Barta bounds for the 4dπ level of SiF²²⁺ at R = 0.6

An electron in ℝ³ has H = −½Δ − 14/r_A − 9/r_B in atomic units, with A and B fixed 0.6 apart. With ξ = (r_A+r_B)/0.6 and η = (r_B−r_A)/0.6, 4dπ is ρe^(iφ)f(ξ)g(η), in cylindrical ρ and φ, where f has one node and g has one node. We enclose its energy E without any integral.

Bounds are rounded outwards (lower ones down, upper ones up). Gaps come from the printed bounds.

For E = −(50/9)p², 2r_Ar_B(H−E) acts on fg as the sum of
X = −(ξ²−1)∂² − 4ξ∂ + p²(ξ²−1) − 13.8ξ and Y = −(1−η²)∂² + 4η∂ + p²(1−η²) − 3η.
X's second eigenvalue α and Y's second β grow with p and cancel at 4dπ, so α + β ≥ 0 at some p proves E ≥ −(50/9)p². Barta's inequality, applied between the nodes, keeps them within the ranges of Xf/f and Yg/g for trial functions with the right numbers of nodes. These ratios have poles unless Xf and Yg vanish at the nodes.

From below, take p = 1.705, t = (ξ−1)/(ξ+1) in [0,1), and f = (ξ+1)^(2.05) e^(−1.705ξ)h(t). Then Xf/f has the term (3.41×4.05 − 13.8)ξ ≥ 0.0105, and the rest is −11.0905 − 6.2525t − [t(1−t)²h″ + (2 − 4.72t − 4.1t²)h′]/h. Put h = (t−0.34)exp(∫v dt) with v ≈ 0.2659, which makes Xf vanish at 0.34. That makes the rest
−5.7399 − 0.0854t + 0.6998t² − 0.0707t³,
whose turning and end values are −5.7399 at t = 0, −5.7426 at 0.06 and −5.1963 at 1. Adding the ξ term's 0.0105, α ≥ −5.733.
Put g = (η−0.28)exp(∫v dη) with v = ℓ + (η−0.28)(0.4), where ℓ ≈ 0.6076 has the least degree that makes Yg vanish at 0.28. Then Yg/g = 2.9070 − 3η − 2.9070η² − (1−η²)(0.6457 + 0.3965η + 0.16η²) + 4η(0.4956 + 0.4η) − (−3.5403 − 1.2153η − 0.8η²), the last bracket coming from differentiating the factor (η−0.28). That is
5.8016 − 0.1987η − 0.0214η² + 0.3965η³ + 0.16η⁴,
whose turning and end values are 5.7424 at η = −1, 5.8572 at −0.45, 5.7481 at 0.39 and 6.1381 at 1. So β ≥ 5.742, α + β ≥ 0.009, and E ≥ −(50/9)(1.705)² ≥ −16.16. Here and below, coefficients are shown rounded, but each step and value uses the exact ones.

From above, take p = 1.685, and f = (ξ+1)^(2.094) e^(−1.685ξ)h(t). Then Xf/f has the term (3.37×4.094 − 13.8)ξ ≤ −0.00322, and the rest is −11.2448 − 6.4788t − [t(1−t)²h″ + (2 − 4.552t − 4.188t²)h′]/h. Put h = (t−0.3449)exp(∫v dt) with v ≈ 0.2303, which makes Xf vanish at 0.3449. That makes the rest
−5.9066 − 0.5333t + 0.6099t² − 0.0530t³,
whose turning and end values are −5.9066 at t = 0, −6.0280 at 0.47 and −5.8830 at 1. Adding the ξ term's −0.00322, α ≤ −5.886.
Put g = (η−0.269)exp(∫v dη) with v = ℓ + (η−0.269)(0.372), where ℓ ≈ 0.5800 has the least degree that makes Yg vanish at 0.269. Then Yg/g = 2.8392 − 3η − 2.8392η² − (1−η²)(0.6023 + 0.3570η + 0.1384η²) + 4η(0.4799 + 0.372η) − (−3.5680 − 1.1599η − 0.744η²)
= 5.8049 − 0.2775η − 0.1433η² + 0.3570η³ + 0.1384η⁴,
whose turning and end values are 5.7205 at η = −1, 5.8741 at −0.43, 5.6809 at 0.56 and 5.8796 at 1. So β ≤ 5.880, α + β ≤ −0.006, and E ≤ −(50/9)(1.685)² ≤ −15.77.

At p = 1.705, α's floor −5.733 becomes −7.06 with the node 0.34 at 0.33 and −6.41 with the node 0.34 at 0.35. At p = 1.705, β's floor 5.742 becomes 5.31 with the node 0.28 at 0.23, 5.17 with the node 0.28 at 0.33 and 3.69 without the coefficient 0.4. Without (ξ+1)^(2.05), Xf/f would fall like −6.98ξ and give no bound.

Tuning p, the nodes and the polynomials in the two exponents, of the listed degrees in t and η, gives these bounds on E. It starts from a fit to the finite-difference results below. The slack is how far the floors lie under α and β at the true p.
degrees | lower | upper | gap/(−E) | slack under α, β | time
1, 1 | −17.9 | −14.9 | 19% | 0.02, 2 | 60 ms
1, 2 | −16.09 | −15.80 | 1.8% | 0.02, 0.1 | 50 ms
2, 3 | −15.967 | −15.940 | 0.17% | 0.003, 0.006 | 60 ms
2, 4 | −15.9627 | −15.9542 | 0.053% | 0.003, 0.003 | 50 ms
3, 5 | −15.95737 | −15.95702 | 0.0022% | 3×10⁻⁵, 8×10⁻⁵ | 60 ms
4, 7 | −15.957263 | −15.957252 | 6.9×10⁻⁵% | 4×10⁻⁶, 3×10⁻⁶ | 80 ms

Finite differences, uncertified, give E ≈ −15.9573 and α = −β ≈ −5.829, with f vanishing at t ≈ 0.342 and g vanishing at η ≈ 0.276.